17 free fermions in a polyomino of 14 squares

· A B C · ·
D E F G · ·
H · I J K L
M · · · N ·

A to N are unit squares. Spinless fermions fill the lowest 17 levels λₙ of the continuum −∇² in their union, which has hard walls. Bound each level and the total energy. Which particle numbers close a shell?

Bounds, including those on the gaps between levels, are rounded outwards (lower ones down, upper ones up). Gaps and percentages come from the printed bounds.

With area 14, the Li–Yau bound on the sum is 2π×17²/14 ≥ 129.7. Cutting the region into rectangles, and freeing each side that isn't entirely wall, lowers every level. A rectangle's levels are π² times the sum of (half-waves/length)² along x and y:

piece | size | hard on | levels/π²
ABCEFG | 3×2 | right, top | (1/6)² + (1/4)² = 13/144; (1/2)² + (1/4)² = 5/16; (1/6)² + (3/4)² = 85/144; (5/6)² + (1/4)² = 109/144; (1/2)² + (3/4)² = 13/16; (5/6)² + (3/4)² = 181/144; (7/6)² + (1/4)² = 205/144; (1/6)² + (5/4)² = 229/144; (1/2)² + (5/4)² = 29/16; too high: (7/6)² + (3/4)² = 277/144
D | 1×1 | left, top | (1/2)² + (1/2)² = 1/2; too high: (1/2)² + (3/2)² = 5/2
HM | 1×2 | left, right, bottom | 1 + (1/4)² = 17/16; 1 + (3/4)² = 25/16; too high: 1 + (5/4)² = 41/16
IJ | 2×1 | left, bottom | (1/4)² + (1/2)² = 5/16; (3/4)² + (1/2)² = 13/16; (5/4)² + (1/2)² = 29/16; too high: (1/4)² + (3/2)² = 37/16
KL | 2×1 | right, top | (1/4)² + (1/2)² = 5/16; (3/4)² + (1/2)² = 13/16; (5/4)² + (1/2)² = 29/16; too high: (1/4)² + (3/2)² = 37/16
N | 1×1 | left, right, bottom | 1 + (1/2)² = 5/4; too high: 1 + (3/2)² = 13/4

Hard partitions raise every level:

piece | size | levels/π²
ABCEFG | 3×2 | (1/3)² + (1/2)² = 13/36; (2/3)² + (1/2)² = 25/36; (1/3)² + 1 = 10/9; 1 + (1/2)² = 5/4; (2/3)² + 1 = 13/9; 1 + 1 = 2; (4/3)² + (1/2)² = 73/36; (1/3)² + (3/2)² = 85/36; too high: (2/3)² + (3/2)² = 97/36
DHM | 1×3 | 1 + (1/3)² = 10/9; 1 + (2/3)² = 13/9; 1 + 1 = 2; too high: 1 + (4/3)² = 25/9
IJKL | 4×1 | (1/4)² + 1 = 17/16; (1/2)² + 1 = 5/4; (3/4)² + 1 = 25/16; 1 + 1 = 2; (5/4)² + 1 = 41/16; too high: (3/2)² + 1 = 13/4
N | 1×1 | 1 + 1 = 2; too high: 1 + 2² = 5

Crouzeix–Raviart levels μₙ on triangles of diameter at most h give 1/λₙ ≤ 1/μₙ + (0.1893h)² (Liu). This proves λ₂₁ ≥ 26.8, which lets the Lehmann–Goerisch method turn 20 piecewise polynomial Ritz functions into lower bounds. Level by level, there are four lower bounds and two upper ones:

n | ≥ cut | ≥ enclosing 6×4 box | ≥ Liu | ≥ Lehmann | ≤ Ritz | ≤ partitioned
1 | 0.89 | 0.89 | 2.64 | 2.66434 | 2.66436 | 3.57
2 | 3.08 | 1.71 | 5.19 | 5.24224 | 5.24226 | 6.86
3 | 3.08 | 2.74 | 6.75 | 6.83458 | 6.83461 | 10.49
4 | 3.08 | 3.08 | 7.93 | 8.09151 | 8.09158 | 10.97
5 | 4.93 | 3.56 | 9.10 | 9.25238 | 9.25244 | 10.97
6 | 5.82 | 4.93 | 10.17 | 10.31806 | 10.31812 | 12.34
7 | 7.47 | 5.00 | 11.19 | 11.31095 | 11.31100 | 12.34
8 | 8.01 | 5.82 | 12.30 | 12.45495 | 12.45500 | 14.26
9 | 8.01 | 6.64 | 13.14 | 13.34467 | 13.34473 | 14.26
10 | 8.01 | 6.85 | 13.55 | 13.75964 | 13.75972 | 15.43
11 | 10.48 | 7.47 | 14.83 | 15.05502 | 15.05507 | 19.74
12 | 12.33 | 8.01 | 16.58 | 16.86852 | 16.86864 | 19.74
13 | 12.40 | 9.32 | 17.46 | 17.77171 | 17.77184 | 19.74
14 | 14.05 | 9.93 | 19.14 | 19.48459 | 19.48547 | 19.74
15 | 15.42 | 10.14 | 19.32 | 19.64775 | 19.64849 | 20.02
16 | 15.69 | 10.48 | 19.35 | 19.73919 | 19.73922 | 23.31
17 | 17.88 | 10.96 | 21.58 | 22.08166 | 22.08250 | 25.30

Below, bracketing sums the cut and partitioned columns, and the finer Liu row and the last row sum theirs. The other rows are separate runs. Rows with a polynomial degree use Lehmann–Goerisch and Ritz, on meshes that are plain or graded towards the re-entrant corners. Liu's totals are compared with the last upper bound.

method | size | total ≥ | total ≤ | gap/upper | time
bracketing | 6 and 4 pieces | 150 | 260 | 42% | –
Liu, h = 0.50 | 312 edges | 180.1 | – | 20% | 50 ms
Liu, h = 0.13 | 5280 edges | 220.2 | – | 1.7% | 0.7 s
degree 2 | 89 functions | no bound, as Ritz value 20 is 30.31 | 245.1 | – | 8 ms
degree 3 | 217 functions | 215 | 226 | 4.9% | 30 ms
degree 3, graded | 829 functions | 222.7 | 224.5 | 0.80% | 80 ms
degree 5, graded | 4121 functions | 223.9217 | 223.9251 | 0.0015% | 0.4 s

With λ₁₈ ≥ 24.10380, the lower bounds' mean spacing is 1.26. The widest proved gaps follow one particle (at least 2.57, or 2.0 spacings), 16 particles (at least 2.34, or 1.9 spacings) and 17 particles (at least 2.02, or 1.6 spacings). Even the narrowest, after 15 particles, is at least 0.090, so all 17 levels are simple.